Delsarte–Yudin and Cohn–Woo three-point bounds for 16 axes on ℝP⁷ with the image-screened repulsion 1/r − 1/√(r² + 1)

N = 16 undirected axes in ℝ⁸ act as classical particles. Two at an angle θ have the distance r = sin θ. The energy E sums 1/r − 1/√(r² + 1) over all 120 pairs, and E₀ is its minimum.

Bounds are rounded outwards (lower ones down, upper ones up). The percentages that pairs and triples leave or close come from the printed bounds.

Write 1/r − 1/√(r² + 1) as f(t), with t = cos²θ. The zonal polynomials of ℝP⁷ are P₁ = (8t − 1)/7, P₂ = (40t² − 20t + 1)/21, P₃ = (896t³ − 840t² + 180t − 5)/231, P₄ = (3840t⁴ − 5376t³ + 2240t² − 280t + 5)/429, … By the addition theorem, each structure factor S_k = 1 + (1/8) Σ_pairs P_k(t) is a sum of squares. For h = Σ c_k P_k,
E = 128 c₀ − 8 h(1) + Σ_pairs (f − h) + 8 Σ_(k≥1) c_k S_k,
so E₀ ≥ 128 c₀ − 8 h(1) if h ≤ f and c₁, c₂, … ≥ 0.

Where should h touch f? The uniform moments are ⟨t^j⟩ = 1/8, 3/80, … If S₁ to S_m vanished, a particle's 15 partners would have Σ t^j = 16⟨t^j⟩ − 1 = 1, −2/5, … up to j = m. Rule m, the Gauss or Radau quadrature for these sums, puts w partners at each root t of a polynomial. As f's derivatives are nonnegative, its Hermite interpolant there is an h ≤ f. Each has c_k ≥ 0, and proves E₀ ≥ 8 Σ w f. The last column is the rule's own 1 + Σ w P_(m+1)(t), which no real configuration can make negative. All entries are calculated from the unrounded t and w.
m | polynomial | t (w) | f(t) | lower bound | S_(m+1)
1 | 15t − 1 | 1/15 (15) | 0.3159 | 37.9084 | 0.89
At m = 2, the rule has a root outside (0, 1). Rule 1 has S₃ = 1.2, S₄ = 0.82, S₅ = 1.1, S₆ = 0.94, S₇ = 1.0, and nothing negative up to k = 12, so by duality those degrees add nothing.

The tangent at t = 0.07 is, to 6 decimals,
h = 0.317136 + 0.37102(t − 0.07)
= 0.291165 + 0.37102t
= 0.337542 + 0.324643 P₁.
Here f − h = (t − 0.07)² f⁽²⁾(ξ)/2 ≥ 0, h(1) = 0.662185 and E₀ ≥ 37.907.

Rule 1 needs equiangular axes with Σ_z (x·z)(z·y) = 2 x·y. Among the 14 triangles on a pair, positive minus negative products of cosines would number 0/√t = 0, so 7 would be positive. About one particle, each of its partners would see others at azimuthal cosines 0.205 (×7), −0.348 (×7), so (from the unrounded values) their structure factors on S⁶ would start 0, 0, 1.15, 0.83, 1.13, 1.28.

For three distinct particles x, y, z let u = x·y, v = x·z, p = y·z − uv and q = (1 − u²)(1 − v²). The zonal polynomials of the azimuths about x become Q₀ = 1, Q₁ = p, Q₂ = (7p² − q)/6, Q₃ = (3p³ − pq)/2, Q₄ = (33p⁴ − 18p²q + q²)/16, Q₅ = (143p⁵ − 110p³q + 15pq²)/48, … Averaged over triples, for i, j of the parity of k, M_k[i, j] = 14⟨u^i v^j Q_k⟩ + ⟨u^(i+j) (1 − u²)^k⟩ is positive semidefinite, by the same addition theorem, and the Gram determinant requires q ≥ p². A semidefinite program adds this up to total degree D, and interval arithmetic verifies its bound (D = 20 lost precision and is left out).
D | moments | nearest shells t (w) with w > 0.06, uncertified | lower bound | seconds
8 | 14 | 0.07 (15) | no gain | 0.2
12 | 33 | 0.07 (15) | no gain | 0.3
16 | 63 | 0.07 (15) | no gain | 0.9

The best of 1000 numerical descents has, numerically, 2 kinds of site (8 + 8). Its pairs lie at t = 0.03193 (×16), 0.03822 (×8), 0.04256 (×8), 0.05766 (×4), 0.06207 (×4), 0.06995 (×16), 0.07362 (×16), 0.07446 (×8), 0.08064 (×8), 0.08121 (×8), 0.08884 (×8), 0.09183 (×16), where f = 0.3035, 0.3057, 0.3072, 0.3126, 0.3142, 0.3171, 0.3185, 0.3188, 0.3211, 0.3213, 0.3243, 0.3254 (at the unrounded t). Its verified energy gives 37.9084 ≤ E₀ ≤ 37.9281. Random positions average 42.510, so the correlation energy (the amount that the upper bound saves) is 4.582. Pairs alone leave 0.43% of the correlation energy. Triples close 0% of that at D = 8, 0% at D = 12 and 0% at D = 16, leaving 0.43%.